Choosing N-representability conditions beyond P, Q and G: three C–O π bonds and two lone pairs of carbon suboxide with its C2–C3 and C3–C4 bonds stretched to 1.80 Å

Carbon suboxide (C₃O₂, SMILES O=C=C=C=O, with its heavy atoms numbered from the left), with its C2–C3 and C3–C4 bonds stretched from 1.27 to 1.80 Å. It lies along z. Bond lengths in Å: O1–C2, C4–O5 1.16. We keep 10 electrons in 8 localized RHF/6-31G* orbitals, and freeze the other 24. Filled in the mean field: 1 = πx(O1–C2), 2 = πy(O1–C2), 3 = πx(C4–O5), 4 = px(C3), 5 = py(C3). Empty: 6 = πx*(O1–C2), 7 = πy*(O1–C2), 8 = πx*(C4–O5).

H = Σ h_pq E_pq + ½ Σ (pq|rs)(E_pq E_rs − δ_qr E_ps), where E_pq = a_p†a_q + b_p†b_q, and a and b annihilate up and down electrons. Our bounds are for this finite model, defined by these rounded integrals, with h_pq = h_qp, (pq|rs) = (qp|rs) = (rs|pq) and all others zero. Repulsion integrals under 12 were replaced by their mean field. All energies are in millihartree.
h11 = −3519, h22 = −3518, h33 = −2549, h44 = −2757, h55 = −2750, h66 = −2948, h77 = −2947, h88 = −2297, h13 = 9, h14 = −62, h16 = −147, h18 = −26, h25 = −62, h27 = −147, h34 = −62, h36 = −36, h38 = −80, h46 = 64, h48 = 142, h57 = 66, h68 = −25
(11|11) = 657, (11|22) = 600, (11|33) = 101, (11|44) = 209, (11|55) = 205, (11|66) = 487, (11|77) = 457, (11|88) = 126, (22|22) = 657, (22|33) = 101, (22|44) = 205, (22|55) = 209, (22|66) = 457, (22|77) = 487, (22|88) = 125, (33|33) = 657, (33|44) = 209, (33|55) = 205, (33|66) = 126, (33|77) = 125, (33|88) = 487, (44|44) = 423, (44|55) = 389, (44|66) = 297, (44|77) = 284, (44|88) = 297, (55|55) = 423, (55|66) = 284, (55|77) = 297, (55|88) = 284, (66|66) = 512, (66|77) = 472, (66|88) = 169, (77|77) = 512, (77|88) = 167, (88|88) = 512
(12|12) = 29, (16|16) = 124, (17|17) = 12, (26|26) = 12, (27|27) = 124, (38|38) = 124, (45|45) = 17, (46|46) = 61, (48|48) = 61, (57|57) = 61, (67|67) = 20
(11|16) = 119, (11|18) = 20, (11|27) = 101, (11|36) = 15, (11|38) = 12, (11|46) = −82, (11|48) = −29, (11|57) = −74, (11|68) = 14, (22|16) = 101, (22|18) = 18, (22|27) = 119, (22|36) = 13, (22|38) = 12, (22|46) = −74, (22|48) = −29, (22|57) = −82, (22|68) = 12, (33|16) = −12, (33|18) = −15, (33|27) = −12, (33|36) = −20, (33|38) = −119, (33|46) = 29, (33|48) = 82, (33|57) = 29, (33|68) = 14, (44|16) = −43, (44|27) = −39, (44|38) = 43, (44|46) = 62, (44|48) = −62, (44|57) = 52, (44|68) = −31, (55|16) = −39, (55|27) = −43, (55|38) = 39, (55|46) = 52, (55|48) = −52, (55|57) = 62, (55|68) = −27, (66|14) = 25, (66|16) = −20, (66|25) = 21, (66|27) = −13, (66|34) = −12, (66|36) = 14, (66|38) = 20, (66|46) = −72, (66|48) = −49, (66|57) = −62, (77|14) = 21, (77|16) = −13, (77|25) = 25, (77|27) = −20, (77|36) = 12, (77|38) = 19, (77|46) = −62, (77|48) = −46, (77|57) = −72, (88|14) = −12, (88|16) = −20, (88|18) = −14, (88|27) = −19, (88|34) = 25, (88|38) = 20, (88|46) = 49, (88|48) = 72, (88|57) = 46
(12|67) = 15, (14|16) = −24, (14|27) = −19, (14|46) = −16, (14|57) = −13, (16|25) = −19, (16|27) = 101, (17|26) = 12, (25|27) = −24, (25|46) = −13, (25|57) = −16, (34|38) = 24, (34|48) = 16, (46|48) = −13, (46|57) = 50, (46|68) = −16, (48|68) = 16, (57|68) = −13

How cheaply can we bound the energy E of the lowest singlet to within 5? The variational 2-RDM (two-electron reduced density matrix) lower bound, or bootstrap, is a semidefinite program. Its unknowns are the one- and two-body moments (expectation values), and it minimizes ⟨H⟩ under conditions that the true state meets. The moments that it finds, the minimizer, need not be those of any state. They can be taken real, and averaged over spin rotations and the changes of orbitals' signs that leave H unchanged. We start with the sum rules ⟨N⟩ = 10, ⟨E_pq N⟩ = 10⟨E_pq⟩ and ⟨S²⟩ = 0, and with ⟨O†O⟩ ≥ 0 for every O that removes two electrons (the P condition), adds two (Q) or moves one (G). At each step we try further conditions, going on to larger ones, up to a limit, if none gains much. We shortlist them by their results, and from that list keep the cheapest that meets the target, or else the cheapest that gains at least nine tenths as much as the best.

For orbital 1, say, α1 = a1†a1, β1 = b1†b1, α1′ = 1 − α1, n1 = E11, m1 = 2 − n1, S1 is its spin, and z1, s1 and d1 project on zero, single and double occupation. A configuration lists the number of electrons in each orbital. The upper bound comes from a truncated configuration-interaction (CI) trial state, here CISDT (up to three electrons moved from 22222000), at −17821.67. Its main configurations, with their weights rounded down, are 22222000 90.3%, 11222110 1.7%, 22211110 1.6%, 22022002 1.1%, 02222200 0.86%, 20222020 0.83%. We build several such states with the help of full CI, which is affordable here, and pick one with a small error. Full CI also guides the search, by showing how much is left to gain. Numbers are computed in floating point unless they are called proved. Proved bounds are rounded outwards. Unproved energies and gains can be off by 1 in their last digit, as we round them so that they add up. Working uses the printed numbers, an expectation value given without working uses the unrounded moments, and a 0 may be a small number rounded.

Step 1. P, Q and G give −17844.26, which leaves a gap of 22.59. We show a few of the moments, rounded, in units of 10⁻³. We mostly pick ones that differ a lot from the trial state's, or that a test below depends on.
moment | meaning | trial state | minimizer
n8 | electrons in πx*(C4–O5) | 35 | 87
z4 | px(C3) empty | 12 | 28
m2n7 | holes in πy(O1–C2) times electrons in πy*(O1–C2) | 59 | 94
n6n8 | electrons in πx*(O1–C2) times electrons in πx*(C4–O5) | 2 | 96
S4·S6 | spin correlation of px(C3) and πx*(O1–C2) | −16 | −23
E75² | a pair from py(C3) to πy*(O1–C2) | −140 | −219
E74E65 | electrons from px(C3) to πy*(O1–C2) and from py(C3) to πx*(O1–C2) | 128 | 227
Against the trial state, the minimizer changes the terms of H that move no electrons by +30.3. Among the others, it saves most on moving two electrons from px(C3) and py(C3) to πx*(O1–C2) and πy*(O1–C2) (−9.8), then a pair from πx(O1–C2) to πx*(O1–C2) (−7.9), then a pair from px(C3) to πx*(C4–O5) (−7.2).
With K = n6 + n7 + n8 electrons excited, ⟨K(K − 1)⟩/⟨K⟩ would be 1 for double excitations alone. It is 1.03 in the trial state and 2.21 in the minimizer, whose excitations come in larger bunches.

Erdahl's T1 condition is ⟨O†O + OO†⟩ ≥ 0 for any sum O of products of three annihilators. The three-body terms cancel. T2 is like T1, but for products of a creator followed by two annihilators. The negative eigenvalues of the whole T1 matrix, over spin orbitals, add up to −482 in those units, with most weight on products of the orbitals 167 (12%), 267 (11%), 467 (9%) and 567 (6%). Those of T2 add up to −2878, led by 8†67 (3%), 5†27 (2%), 1†46 (2%) and 7†48 (2%).

To find the numbered tests, we scan thousands of simple inequalities at the minimizer, and pick a few that it breaks, favouring short ones with a large estimated gain.

(1) This tests the amplitude for moving a pair from py(C3) to πy*(O1–C2) with the T1 operators u = a2a7b7, v = a2b5a7 and w = a2a5b5, writing (u,v) for ⟨u†v + vu†⟩.
(u,u) = ⟨α2α7β7 + α2′α7′β7′⟩ = ⟨½ m2 + d7 − ½ m2n7⟩ = ½(54) + 28 − ½(94) = 8
(v,v) = ⟨α2β5α7 + α2′β5′α7′⟩ = ⟨½ n7 + ¼ m2m5 − ¼ m2n7 − ¼ m5n7 − ⅓ S2·S5 + ⅓ S2·S7 − ⅓ S5·S7⟩ = ½(104) + ¼(43) − ¼(94) − ¼(107) − ⅓(2) + ⅓(−11) − ⅓(−28) = 17.5
(w,w) = ⟨α2α5β5 + α2′α5′β5′⟩ = ⟨1 − ½ m2 − m5 + z5 + ½ m2m5⟩ = 1000 − ½(54) − 73 + 16 + ½(43) = 937.5
(u,v) = ⟨b7†b5α2′ − b7†b5α7⟩ = ⟨−½ E75n7 + ⅓ E75m2 − ⅙ E72E25⟩ = −½(17) + ⅓(−1) − ⅙(5) ≈ −9.7
(u,w) = ⟨a7†b7†b5a5⟩ = ⟨½ E75²⟩ = ½(−219) = −109.5
(v,w) = ⟨−a7†a5 + a7†a5α2′ + a7†a5β5′⟩ = ⟨−½ E75 + ½ E75m5 + ⅙ E75m2 + ⅙ E72E25⟩ = −½(−69) + ½(22) + ⅙(−1) + ⅙(5) ≈ 46
For O = 10u + 2v + w, (O,O) = 100(8) + 4(17.5) + 937.5 + 40(−9.7) + 20(−109.5) + 4(46) = −586.5, which is impossible. The trial state gives 229.

(2) W = 5 S4·S6 − 3 S4·S5 vanishes unless px(C3) has an unpaired electron. If only orbital 6 has one too, W ≥ −15/4, and if only 5 has, W ≥ −¾. If both have, W is ½ in the quartet and −4 or 3 in the doublets. So W ≥ −4 s4.
⟨4 s4 + 5 S4·S6 − 3 S4·S5⟩ = 4(24) + 5(−23) − 3(6) = −37, which is impossible. The trial state gives 7.7.

T2′ extends T2 by letting each of its two squares add its own single annihilators, on any of the same orbitals, to O. Three sets in braces give the orbitals for each of O's three factors. Doublet or quartet limits O to that spin. We can ask that a few orbitals have a positive reduced density matrix, with only the electron numbers and spins that the other orbitals can complete. Its higher moments are new unknowns, shared with any other condition on those orbitals.
A condition's cost is its number of Lagrange multipliers: one for an equation or inequality, and r(r + 1)/2 for each spin block with r rows, which makes 6304 for P, Q and G. Its least eigenvalue is that of its matrix at the current minimizer, in the moments' units, with a row for each distinct product of operators. Its gain is the rise in the bound when we add it and solve again. A density matrix has a row for each allowed state. Higher moments are chosen to make the least eigenvalue as large as possible, even where kept conditions share them.
To search for good orbitals for a type of condition, we estimate the gains of many choices, solve with up to three of the most promising, and list the best. Other candidates may just take the orbitals of a numbered test. In all we solve with 12 conditions, and list 7.
condition | cost | least eigenvalue | gain
T1 on {2}{5,7}{5,7} | 11 | −5.9 | 0.47
density matrix of {4,5,6} | 105 | −0.31 | 0.32
T1 on {1,2}{5,7}{4,5,6,7} | 355 | −10 | 2.97
density matrix of {3,4,6,8} | 902 | −0.50 | 4.46
quartet T2 on {3,4,8}†{1,5,6,7,8}{4,5,6,7,8} | 1035 | −11 | 1.35
T2 on {3,4,6,8}†{4,6}{3,4,8} | 1200 | −8.7 | 1.49
T2′ on {4,5,8}†{6,8}{4,6,7,8} | 1201 | −8.7 | 1.23
We keep the density matrix of {3,4,6,8}, and the gap falls to 18.13.

Step 2.
moment | meaning | trial state | minimizer
n8 | electrons in πx*(C4–O5) | 35 | 85
m1n6 | holes in πx(O1–C2) times electrons in πx*(O1–C2) | 60 | 98
n7n8 | electrons in πy*(O1–C2) times electrons in πx*(C4–O5) | 1 | 103
S1·S7 | spin correlation of πx(O1–C2) and πy*(O1–C2) | 2 | 9
E61² | a pair from πx(O1–C2) to πx*(O1–C2) | −177 | −246
⟨K(K − 1)⟩/⟨K⟩ is 1.94, against 1.03 in the trial state.

The negative eigenvalues of T1 add up to −342, led by 167 (16%), 267 (13%), 567 (4%) and 257 (4%). Those of T2 add up to −2023, led by 5†27 (3%), 5†16 (3%), 2†57 (2%) and 5†26 (2%).

(3) The spin of πy*(O1–C2) can couple to πx(O1–C2) only while that holds one electron, and S1·S7 is −¾ in a singlet and ¼ in a triplet. So S1·S7 ≤ ¼ s1.
⟨¼ s1 − S1·S7⟩ = ¼(21) − 9 = −3.75, which is impossible. The trial state gives 2.9.

(4) An odd number of electrons in πx(O1–C2), πy(O1–C2), πx*(O1–C2) and πy*(O1–C2) leaves a net spin. With Y = m1 + m2 − n6 − n7 + 1 and T = S1 − S2 + S6 − S7, Y + 2Tz is odd, so its square is at least 1, and averaging over rotations gives 3Y² + 4T² ≥ 3.
⟨Y²⟩ = ⟨1 + 3 m1 + 3 m2 − n6 − n7 + 2 z1 + 2 z2 + 2 d6 + 2 d7 + 2 m1m2 − 2 m1n6 − 2 m1n7 − 2 m2n6 − 2 m2n7 + 2 n6n7⟩ = 1000 + 3(58) + 3(55) − 104 − 103 + 2(18) + 2(17) + 2(26) + 2(31) + 2(23) − 2(98) − 2(48) − 2(39) − 2(94) + 2(53) = 910
⟨T²⟩ = ⟨¾ s1 + ¾ s2 + ¾ s6 + ¾ s7 − 2 S1·S2 + 2 S1·S6 − 2 S1·S7 − 2 S2·S6 + 2 S2·S7 − 2 S6·S7⟩ = ¾(21) + ¾(20) + ¾(53) + ¾(42) − 2(−7) + 2(−11) − 2(9) − 2(7) + 2(−11) − 2(−1) = 42
⟨3Y² + 4T² − 3⟩ = 3(910) + 4(42) − 3000 = −102, which is impossible. The trial state gives 143. Mixing in 102/245 ≈ 42% of the trial state would repair it, so alone it can close at most that much of the gap.

We solve with 12 conditions, and list 7.
condition | cost | least eigenvalue | gain
(4) alone | 1 | – | 0.16
(3) for every choice of orbitals | 56 | – | 0.05
T1 on {1,2}{5,7}{4,5,6,7} | 355 | −10 | 3.11
density matrix of {1,2,6,7} | 902 | −0.20 | 2.29
T2′ on {1,2,5}†{6,7}{1,2,5} | 1252 | −7.7 | 1.21
T2 on {2,5,7}†{1,6}{2,4,6,7} | 1266 | −8.3 | 0.85
quartet T2 on {1,5,6,7,8}†{1,5,6,7}{2,5,6,7} | 1275 | −7.0 | 1.34
We keep T1 on {1,2}{5,7}{4,5,6,7}, and the gap falls to 15.02.

Step 3. The unit is now 10⁻⁴.
moment | meaning | trial state | minimizer
n8 | electrons in πx*(C4–O5) | 351 | 784
m1n6 | holes in πx(O1–C2) times electrons in πx*(O1–C2) | 601 | 1025
n7n8 | electrons in πy*(O1–C2) times electrons in πx*(C4–O5) | 8 | 947
E64² | a pair from px(C3) to πx*(O1–C2) | −1346 | −1656
E72² | a pair from πy(O1–C2) to πy*(O1–C2) | −1734 | −2274
⟨K(K − 1)⟩/⟨K⟩ is 2.02, against 1.03 in the trial state.

The negative eigenvalues of T1 add up to −2984, led by 167 (9%), 267 (8%), 568 (5%) and 166 (5%). Those of T2 add up to −20317, led by 5†16 (2%), 7†58 (2%), 2†57 (2%) and 7†68 (2%).

(5) This tests the amplitude for moving a pair from px(C3) to πx*(O1–C2) with the T1 operators u = a1a6b6, v = a1b4a6 and w = a1a4b4.
(u,u) = ⟨α1α6β6 + α1′α6′β6′⟩ = ⟨½ m1 + d6 − ½ m1n6⟩ = 40
(v,v) = ⟨α1β4α6 + α1′β4′α6′⟩ = ⟨½ n6 + ¼ m1m4 − ¼ m1n6 − ¼ m4n6 − ⅓ S1·S4 + ⅓ S1·S6 − ⅓ S4·S6⟩ = 189
(w,w) = ⟨α1α4β4 + α1′α4′β4′⟩ = ⟨1 − ½ m1 − m4 + z4 + ½ m1m4⟩ = 9308
(u,v) = ⟨b6†b4α1′ − b6†b4α6⟩ = ⟨−½ E64n6 + ⅓ E64m1 − ⅙ E61E14⟩ = −78
(u,w) = ⟨a6†b6†b4a4⟩ = ⟨½ E64²⟩ = −828
(v,w) = ⟨−a6†a4 + a6†a4α1′ + a6†a4β4′⟩ = ⟨−½ E64 + ½ E64m4 + ⅙ E64m1 + ⅙ E61E14⟩ = 281
For O = 12u + 3v + w, (O,O) = 144(40) + 9(189) + 9308 + 72(−78) + 24(−828) + 6(281) = −7033, which is impossible. The trial state gives 2200. So alone it can close at most 7033/9233 ≈ 76% of the gap.

Braces limit O to some orbitals.
We solve with 21 conditions, and list 12. From a long list like this one we also drop some at random, but never the best of all.
condition | cost | least eigenvalue | gain
(5) alone | 1 | – | 0.35
T1 on {1}{4,6}{4,6} | 11 | −47 | 0.37
T1 on {1,2}{4,6}{4,5,6,7} | 355 | −57 | 0.72
density matrix of {1,2,6,7} | 902 | −1.7 | 1.61
quartet T2 on {2,5,7}†{1,4,6,7,8}{2,4,6,7,8} | 1035 | −61 | 0.78
T2 on {1,2,4,5,6,7}†{2,5}{2,7} | 1074 | −39 | 0.52
density matrices of {1,2,6,7} and {2,4,5,7} | 1804 | −1.7 | 2.41
T1 on {1,2,4,5,6,7} | 2695 | −80 | 2.11
T1 on {1,6,8}{4,6,7}{1,2,4,5,7,8} | 2836 | −80 | 1.45
T2′ on {2,5,7,8} | 2928 | −98 | 0.42
T1 on {1,2,4,5,6,7,8} | 6958 | −120 | 3.10
quartet T2 on {1,2,4,5,6,7}†{1,4,5,6,7,8}{2,4,5,6,7,8} | 8001 | −106 | 3.76
We keep quartet T2 on {1,2,4,5,6,7}†{1,4,5,6,7,8}{2,4,5,6,7,8}, and the gap falls to 11.26.

Step 4.
moment | meaning | trial state | minimizer
n8 | electrons in πx*(C4–O5) | 351 | 732
m1n6 | holes in πx(O1–C2) times electrons in πx*(O1–C2) | 601 | 870
n7n8 | electrons in πy*(O1–C2) times electrons in πx*(C4–O5) | 8 | 680
E72² | a pair from πy(O1–C2) to πy*(O1–C2) | −1734 | −2182
E64n6 | an electron from px(C3) to πx*(O1–C2), times electrons in πx*(O1–C2) | 93 | 157
Against the trial state, the minimizer changes the terms of H that move no electrons by +25.4. Among the others, it saves most on moving a pair from πy(O1–C2) to πy*(O1–C2) (−5.6), then a pair from πx(O1–C2) to πx*(O1–C2) (−5.1), then a pair from πx(C4–O5) to πx*(C4–O5) (−3.8).
⟨K(K − 1)⟩/⟨K⟩ is 1.77, against 1.03 in the trial state.

The negative eigenvalues of T1 add up to −913, led by 167 (13%), 267 (9%), 166 (7%) and 588 (7%). Those of T2 add up to −5540, led by 4†58 (3%), 5†57 (2%), 5†16 (2%) and 5†27 (2%).

(6) This tests the amplitude for moving a pair from px(C3) to πx*(O1–C2) with the T1 operators u = a1a6b6, v = a1b4a6, w = a1a6b8 and x = a1a4b4.
(u,u) = ⟨α1α6β6 + α1′α6′β6′⟩ = ⟨½ m1 + d6 − ½ m1n6⟩ = 69
(v,v) = ⟨α1β4α6 + α1′β4′α6′⟩ = ⟨½ n6 + ¼ m1m4 − ¼ m1n6 − ¼ m4n6 − ⅓ S1·S4 + ⅓ S1·S6 − ⅓ S4·S6⟩ = 152
(w,w) = ⟨α1α6β8 + α1′α6′β8′⟩ = ⟨½ m1 − ¼ m1n6 − ¼ m1n8 + ¼ n6n8 + ⅓ S1·S6 − ⅓ S1·S8 − ⅓ S6·S8⟩ = 92
(x,x) = ⟨α1α4β4 + α1′α4′β4′⟩ = ⟨1 − ½ m1 − m4 + z4 + ½ m1m4⟩ = 9302
(u,v) = ⟨b6†b4α1′ − b6†b4α6⟩ = ⟨−½ E64n6 + ⅓ E64m1 − ⅙ E61E14⟩ = −85
(u,w) = ⟨−b8†b6α1′ + b8†b6α6⟩ = ⟨½ n6E86 − ⅓ E86m1 + ⅙ E81E16⟩ = −7
(u,x) = ⟨a6†b6†b4a4⟩ = ⟨½ E64²⟩ = −779
(v,w) = ⟨b8†b4α1′ − b8†b4α6⟩ = ⟨⅓ E84m1 − ⅓ E84n6 − ⅙ E81E14 − ⅙ E64E86⟩ = 21
(v,x) = ⟨−a6†a4 + a6†a4α1′ + a6†a4β4′⟩ = ⟨−½ E64 + ½ E64m4 + ⅙ E64m1 + ⅙ E61E14⟩ = 308
(w,x) = ⟨a6†b8†b4a4⟩ = ⟨½ E64E84⟩ = 304
For O = 13u + 5v − 3w + x, (O,O) = 169(69) + 25(152) + 9(92) + 9302 + 130(−85) − 78(−7) + 26(−779) − 30(21) + 10(308) − 6(304) = −4541, which is impossible. The trial state gives 2183.

We solve with 11 conditions, and list 8.
condition | cost | least eigenvalue | gain
density matrix of {1,4,6,8} | 902 | −0.99 | 0.87
density matrix of {1,2,6,7} | 902 | −0.43 | 0.52
T1 on {1,2,4,6,8}{1,4,5,6,7,8}{2,4,5,6,7,8} | 6735 | −47 | 1.26
T1 on {1,2,4,5,6,7,8} | 6958 | −47 | 1.27
T2 on {1,2,5,6,7}†{1,2,6,7}{2,5,6,7} | 7945 | −22 | 0.16
T2′ on {1,2,6,7,8} | 10455 | −17 | 0.54
all of T1 | 15792 | −50 | 1.73
T2′ on {1,2,4,5,6,7}†{1,2,6,7}{4,5,6,7} | 19371 | −66 | 2.05
We keep T2′ on {1,2,4,5,6,7}†{1,2,6,7}{4,5,6,7}, and the gap falls to 9.21.

Step 5.
moment | meaning | trial state | minimizer
n8 | electrons in πx*(C4–O5) | 351 | 588
m5n8 | holes in py(C3) times electrons in πx*(C4–O5) | 6 | 483
n7n8 | electrons in πy*(O1–C2) times electrons in πx*(C4–O5) | 8 | 481
E61² | a pair from πx(O1–C2) to πx*(O1–C2) | −1766 | −2089
E83² | a pair from πx(C4–O5) to πx*(C4–O5) | −2050 | −2418
⟨K(K − 1)⟩/⟨K⟩ is 1.47, against 1.03 in the trial state.

The negative eigenvalues of T1 add up to −607, led by 167 (18%), 267 (14%), 568 (12%) and 166 (5%). Those of T2 add up to −3471, led by 4†58 (5%), 8†88 (2%), 3†35 (2%) and 8†38 (2%).

condition | cost | least eigenvalue | gain
quartet T2 on {1,4,5,6,7,8}†{1,3,4,5,6,7,8}{2,3,4,5,6,7,8} | 14196 | −34 | 0.35
all of T1 | 15792 | −37 | 0.82
T2 on {1,3,4,5,6,7,8}†{3,4,8}{3,5,6,7,8} | 20223 | −72 | 0.42
T2′ on {3,4,5,7,8}†{4,5,6,7,8}{3,4,5,6,7,8} | 20428 | −104 | 1.00
T2 on {3,4,5,6,7,8}†{1,3,4,5,6,8}{1,3,4,6,7,8} | 47904 | −87 | 0.66
We keep T2′ on {3,4,5,7,8}†{4,5,6,7,8}{3,4,5,6,7,8}, and the gap falls to 8.21.

Step 6.
moment | meaning | trial state | minimizer
m4 | holes in px(C3) | 450 | 641
n6 | electrons in πx*(O1–C2) | 762 | 978
n8 | electrons in πx*(C4–O5) | 351 | 562
E61² | a pair from πx(O1–C2) to πx*(O1–C2) | −1766 | −2091
E83² | a pair from πx(C4–O5) to πx*(C4–O5) | −2050 | −2368
⟨K(K − 1)⟩/⟨K⟩ is 1.22, against 1.03 in the trial state.

The negative eigenvalues of T1 add up to −444, led by 167 (22%), 267 (19%), 166 (7%) and 278 (7%). Those of T2 add up to −1310, led by 5†16 (4%), 1†38 (3%), 4†58 (3%) and 1†16 (3%).

We solve with 4 conditions, and list 3.
condition | cost | least eigenvalue | gain
density matrix of {1,4,6,8} | 902 | −0.50 | 0.36
T2′ on {1,3,4,6,8}†{1,4,6,8}{1,3,4,6,8} | 9790 | −25 | 0.16
all of T1 | 15792 | −29 | 0.54
We keep all of T1, and the gap falls to 7.67.

Step 7.
moment | meaning | trial state | minimizer
n6 | electrons in πx*(O1–C2) | 762 | 964
n7 | electrons in πy*(O1–C2) | 769 | 983
n8 | electrons in πx*(C4–O5) | 351 | 519
E61² | a pair from πx(O1–C2) to πx*(O1–C2) | −1766 | −2064
E83² | a pair from πx(C4–O5) to πx*(C4–O5) | −2050 | −2367
Against the trial state, the minimizer changes the terms of H that move no electrons by +23.7. Among the others, it saves most on moving a pair from πx(C4–O5) to πx*(C4–O5) (−3.9), then a pair from πx(O1–C2) to πx*(O1–C2) (−3.7), then a pair from πy(O1–C2) to πy*(O1–C2) (−3.6).
⟨K(K − 1)⟩/⟨K⟩ is 1.27, against 1.03 in the trial state.

The negative eigenvalues of T2 add up to −758, led by 5†16 (4%), 5†27 (3%), 1†16 (3%) and 2†27 (3%).

condition | cost | least eigenvalue | gain
density matrix of {1,4,6,8} | 902 | −0.16 | 0.18
quartet T2 | 25200 | −7.5 | 0.10
T2 on {1,2,4,5,6,7,8}†{1,4,6,7}{1,2,4,5,6,8} | 45402 | −15 | 0.33
T2′ on {1,2,4,5,6,7}†{1,4,5,6,7}{2,4,5,6,7,8} | 46041 | −25 | 0.98
We keep T2′ on {1,2,4,5,6,7}†{1,4,5,6,7}{2,4,5,6,7,8}, and the gap falls to 6.69.

In one more step we solve with 6 conditions, but the one that we would keep narrows the gap by only 1%. We stop without it.

These seven additions cost 110890, and fall short of the target. Leaving out each addition in turn would lose 0.59, 0.00, 0.02, 0.00, 0.64, 0.22 and 0.98. For comparison, P, Q and G would leave 13.07 with all of T1 at a cost of 15792, or 5.66 with all of T2′ at a cost of 164856.

For the conditions that we kept, the Lagrange multipliers write H as a constant plus terms with nonnegative expectation values (a sum-of-squares certificate, too long to print). Rounding them and the trial state, checking in exact arithmetic and rounding the result outwards proves −17828.36 ≤ E ≤ −17821.66.
Evaluating the certificate in the trial state shows where the remaining gap is, rounded so as to add up: 0.32 in Q, 1.66 in G, 0.90 in the density matrix of {3,4,6,8}, 0.29 in quartet T2 on {1,2,4,5,6,7}†{1,4,5,6,7,8}{2,4,5,6,7,8}, 0.87 in T2′ on {3,4,5,7,8}†{4,5,6,7,8}{3,4,5,6,7,8}, 0.30 in all of T1 and 2.35 in T2′ on {1,2,4,5,6,7}†{1,4,5,6,7}{2,4,5,6,7,8}. The other conditions have under 0.01 each. Full CI gives −17825.52, so 3.85 of the gap is the trial state's own error.